Exactly solvable pieces for the spin-1/2 Heisenberg model on a bond-depleted triangular lattice, J = (1, 1/2, 3/4, 1/2)

Spins 1/2 sit on an infinite triangular lattice with 2/9 of its bonds removed. Its 2D cell has three sites (A1, A2, B), and A1(1,0) is A1 shifted by (1,0) cells. Each cell's seven bonds form four symmetry classes:
class 1, J₁ = 1: A1–A1(1,0), A2–A2(1,0) (making chains)
class 2, J₂ = 1/2: A1–A2(0,−1) (making dimers)
class 3, J₃ = 3/4: A1–B(−1,0), A2–B(1,0) (making three-site paths)
class 4, J₄ = 1/2: A1–B, A2–B (making three-site paths)
H = Σ J Sᵢ·Sⱼ counts each bond once, with ħ = 1. Bound the ground-state energy per site, e.

Decimal bounds are rounded outwards (lower ones down, upper ones up). Gaps and percentages come from the printed numbers.

Let cₖ be the mean of ⟨S·S⟩ over class k. The classes have 2/3, 1/3, 2/3 and 2/3 bonds per site, so e = (2/3)c₁ + (1/6)c₂ + (1/2)c₃ + (1/3)c₄. An operator inequality on a small piece, averaged over its symmetry copies, constrains c₁, c₂, c₃ and c₄ in any state. Minimizing e under such constraints gives a lower bound. A piece's sites are numbered as listed, and a sum of spins shares its letter with its quantum number.

Single bonds allow −3/4 ≤ c₁, c₂, c₃, c₄ ≤ 1/4, so e ≥ −5/4, with the optimum c = (−3/4, −3/4, −3/4, −3/4).

Stars.
(a) On the four-arm star {B, A1, A2, A1(1,0), A2(−1,0)}, K = S₂+S₃+S₄+S₅ and T = S₁+K give S₁·K = (1/2)T(T+1) − (1/2)K(K+1) − 3/8, with minimum −3/2 at (K, T) = (2, 3/2) (next −1 at (1, 1/2), then 0 at (0, 1/2)). Its bonds 1–4, 1–5 (class 3) and 1–2, 1–3 (class 4) give 2c₃ + 2c₄ ≥ −3/2, which the last optimum's −3 violates.
(b) The four-arm star {A1, B, A1(1,0), A1(−1,0), B(−1,0)} has the levels of (a). Its bonds 1–3, 1–4 (class 1), 1–5 (class 3) and 1–2 (class 4) give 2c₁ + c₃ + c₄ ≥ −3/2, which the last optimum's −3 violates.
(c) The four-arm star {A1, A1(1,0), A1(−1,0), A2(0,−1), B(−1,0)} has the levels of (a). Its bonds 1–2, 1–3 (class 1), 1–4 (class 2) and 1–5 (class 3) give 2c₁ + c₂ + c₃ ≥ −3/2, which the last optimum's −3 violates.
By (a), (b) and (c), e = (1/12)(2c₃ + 2c₄) + (1/6)(2c₁ + c₃ + c₄) + (1/6)(2c₁ + c₂ + c₃) ≥ −1/8 − 1/4 − 1/4 = −5/8, now at c = (−3/8, −1/4, −1/2, −1/4).

Simplices.
(d) On the triangle {A1, B, A1(1,0)}, T = S₁+S₂+S₃ gives S₁·S₂ + S₁·S₃ + S₂·S₃ = (1/2)T(T+1) − 9/8, with minimum −3/4 at T = 1/2 (next 3/4 at 3/2). Its bonds 1–3 (class 1), 2–3 (class 3) and 1–2 (class 4) give c₁ + c₃ + c₄ ≥ −3/4, which the last optimum's −9/8 violates.
By (c) and (d), e = (1/6)(2c₁ + c₂ + c₃) + (1/3)(c₁ + c₃ + c₄) ≥ −1/4 − 1/4 = −1/2, now at c = (−1/4, −3/4, −1/4, −1/4).

Complete multipartite pieces gain nothing, as c = (−1/4, −3/4, −1/4, −1/4) still satisfies both inequalities kept for these pieces: 2c₃ + 2c₄ ≥ −2, from equal weights on the square {A1, A2(−1,0), B, B(−1,0)} (opposite corners first); and 2c₁ + 2c₂ ≥ −2, from equal weights on the square {A1, A2(1,−1), A1(1,0), A2(0,−1)} (opposite corners first).

Pieces with weighted inner bonds.
(e) On the 5-site piece {A1, A1(1,0), A2(0,−1), A1(−1,0), B(−1,0)}, K = S₄+S₅, L = S₂+S₃+K and T = S₁+L give 2S₁·L + S₄·S₅ = T(T+1) − L(L+1) + (1/2)K(K+1) − 3/2, with minimum −11/4 at (K, L, T) = (0, 1, 1/2) and (1, 2, 3/2) (next −7/4 at (1, 1, 1/2)). Its bonds 1–2, 1–4 (class 1), 1–3 (class 2), 1–5 (class 3) and 4–5 (class 4), counted with their weights, give 4c₁ + 2c₂ + 2c₃ + c₄ ≥ −11/4, which the last optimum's −13/4 violates.
(f) On the bow tie {A1, B, A1(1,0), A1(−1,0), B(−1,0)}, K = S₂+S₃, L = S₄+S₅, M = K+L and T = S₁+M give 2S₁·M + S₄·S₅ + S₂·S₃ = T(T+1) − M(M+1) + (1/2)L(L+1) + (1/2)K(K+1) − 9/4, with minimum −5/2 at (K, L, M, T) = (0, 1, 1, 1/2) and (1, 1, 2, 3/2) (next −3/2 at (0, 0, 0, 1/2) and (1, 1, 1, 1/2)), up to swapping like groups of sites. Its bonds 1–3, 1–4 (class 1), 1–5, 2–3 (class 3) and 1–2, 4–5 (class 4), counted with their weights, give 4c₁ + 3c₃ + 3c₄ ≥ −5/2, which the last optimum's −5/2 just meets.
The new optimum also rests on a piece of an earlier kind.
(g) On the two-arm star {B, A1(1,0), A2(−1,0)}, K = S₂+S₃ and T = S₁+K give S₁·K = (1/2)T(T+1) − (1/2)K(K+1) − 3/8, with minimum −1 at (K, T) = (1, 1/2) (next 0 at (0, 1/2), then 1/2 at (1, 3/2)). Its two bonds of class 3 give 2c₃ ≥ −1, which the last optimum's −1/2 satisfies.
By (g), (e) and (f), e = (1/24)(2c₃) + (1/12)(4c₁ + 2c₂ + 2c₃ + c₄) + (1/12)(4c₁ + 3c₃ + 3c₄) ≥ −1/24 − 11/48 − 5/24 = −23/48, now at c = (−11/32, −1/4, −1/2, 1/8).

Trial states give upper bounds.
Point the spins in a plane, with A1 at 0°, A2 at 120°, B at 60°, and turn them by 205° and 300° per cell along the two axes. Then c₁ = (1/4)cos 155°, c₂ = (1/4)cos 180°, c₃ = (1/4)cos 145° and c₄ = (1/4)cos 60°, so e ≤ −0.2534.
Put the whole cell up, reversing with each step along the first or second axis. Then 2 of 2, 1 of 1, 2 of 2 and 0 of 2 bonds are antiparallel, so c = (−1/4, −1/4, −1/4, 1/4) and e ≤ −1/4 = −0.25.
On each antiparallel bond of class 1 or 3, with i up and j down, now apply exp(−2iθ SˣᵢSʸⱼ), and write s = sin θ, u = cos θ. These gates commute, and a partner of spin S shortens a site's mean spin by u^(2S). Summing 2S over a site's partners gives m = 3 (A1, A2) and 2 (B). With g = uᵐ⁻¹, a gated bond's ⟨S·S⟩ is multiplied by gᵢgⱼ + s(gᵢ + gⱼ), and any other's by u^(2S) for each partner that its ends don't share:
  c₁ = −(1/4)u⁴ − (1/2)su²
  c₂ = −(1/4)u⁶
  c₃ = −(1/4)u³ − (1/4)su − (1/4)su²
  c₄ = (1/4)u³
At s = 0.39, c ≈ (−0.3451, −0.1524, −0.3676, 0.1952) and e ≤ −0.3742.
Or isolate the bond {A1, A1(1,0)} and the bonds {A2, B(1,0)} and {A2(0,1), B(1,1)}, repeated by (2,0) and (1,−1). Rotation-averaged ground states make all other bonds vanish. So e ≤ (−3/4 − 2 × 9/16)/6 = −5/16 = −0.3125.

Each row keeps the pieces above it, except in the last column. Gaps run from the exact fractions above to the −0.3742 of the gated state, relative to its magnitude.
pieces added | inequalities kept for these pieces (the strongest for each left side) | e ≥ | gap | e ≥ from these and single bonds
single bonds | 8 | −1.2500 | 234% | −1.2500
stars | 23 | −0.6250 | 67% | −0.6250
simplices | 1 | −0.5000 | 34% | −0.6667
complete multipartite pieces | 2 | −0.5000 | 34% | −1.0000
pieces with weighted inner bonds | 41 | −0.4792 | 28% | −0.4842
The last column also rests on:
  4c₁ + 2c₃ + c₄ ≥ −9/4, from weights 2 (1–2, 1–3, 1–4) and 1 (3–4) on the tailed triangle {A1, A1(1,0), A1(−1,0), B(−1,0)}
  c₁ + 4c₃ + 2c₄ ≥ −9/4, from weights 2 (1–2, 1–3, 1–4) and 1 (3–4) on the tailed triangle {B, A2(−1,0), A1, A1(1,0)}
  for simplices, e = (1/6)c₁ + (1/6)c₂ + (1/6)(−c₄) + (1/2)(c₁ + c₃ + c₄) ≥ −1/8 − 1/8 − 1/24 − 3/8 = −2/3
  for complete multipartite pieces, e = (1/2)c₁ + (1/6)c₃ + (1/6)(2c₃ + 2c₄) + (1/12)(2c₁ + 2c₂) ≥ −3/8 − 1/8 − 1/3 − 1/6 = −1
  for pieces with weighted inner bonds, e = (5/252)(4c₁ + 2c₃ + c₄) + (2/63)(c₁ + 4c₃ + 2c₄) + (1/12)(4c₁ + 2c₂ + 2c₃ + c₄) + (1/18)(4c₁ + 3c₃ + 3c₄) ≥ −5/112 − 1/14 − 11/48 − 5/36 = −61/126
Of the inequalities kept in all rows together, 56 aren't printed above, as no bound in the table needs them.

So −0.4792 ≤ e ≤ −0.3742. The gated state leaves slack 0.2648 in (g), 0.5248 in (e) and 0.6024 in (f). Multiplied by 1/24, 1/12 and 1/12, that is 10.5%, 41.7% and 47.8% of the gap of 0.1050. With e ≤ −0.3742, single bonds and the lettered inequalities force c₁ ≤ 0.127; c₃ ≥ −0.500.

Varying J₂ alone also uses:
  4c₁ + 2c₃ + c₄ ≥ −9/4, as above
  2c₁ + 2c₂ + 2c₃ + c₄ ≥ −9/4, from weights 2 (1–2, 1–3, 1–4) and 1 (3–4) on the tailed triangle {A1, A2(0,−1), A1(−1,0), B(−1,0)}
  4c₁ + 2c₂ + 3c₃ + 3c₄ ≥ −3, from weights 2 (1–2, 1–3, 1–4, 1–5, 1–6) and 1 (3–4, 5–6) on the 6-site piece {A1, A2(0,−1), B, A1(1,0), A1(−1,0), B(−1,0)}
The bound is then a broken line:
J₂ | optimal c | e ≥
0 to 1 | (−11/32, −1/4, −1/2, 1/8) | −7/16 − (1/12)J₂
1 to 4/3 | (−1/4, −7/16, −1/2, 1/8) | −3/8 − (7/48)J₂
4/3 to 2 | (−1/4, −3/4, −1/12, −1/12) | −17/72 − (1/4)J₂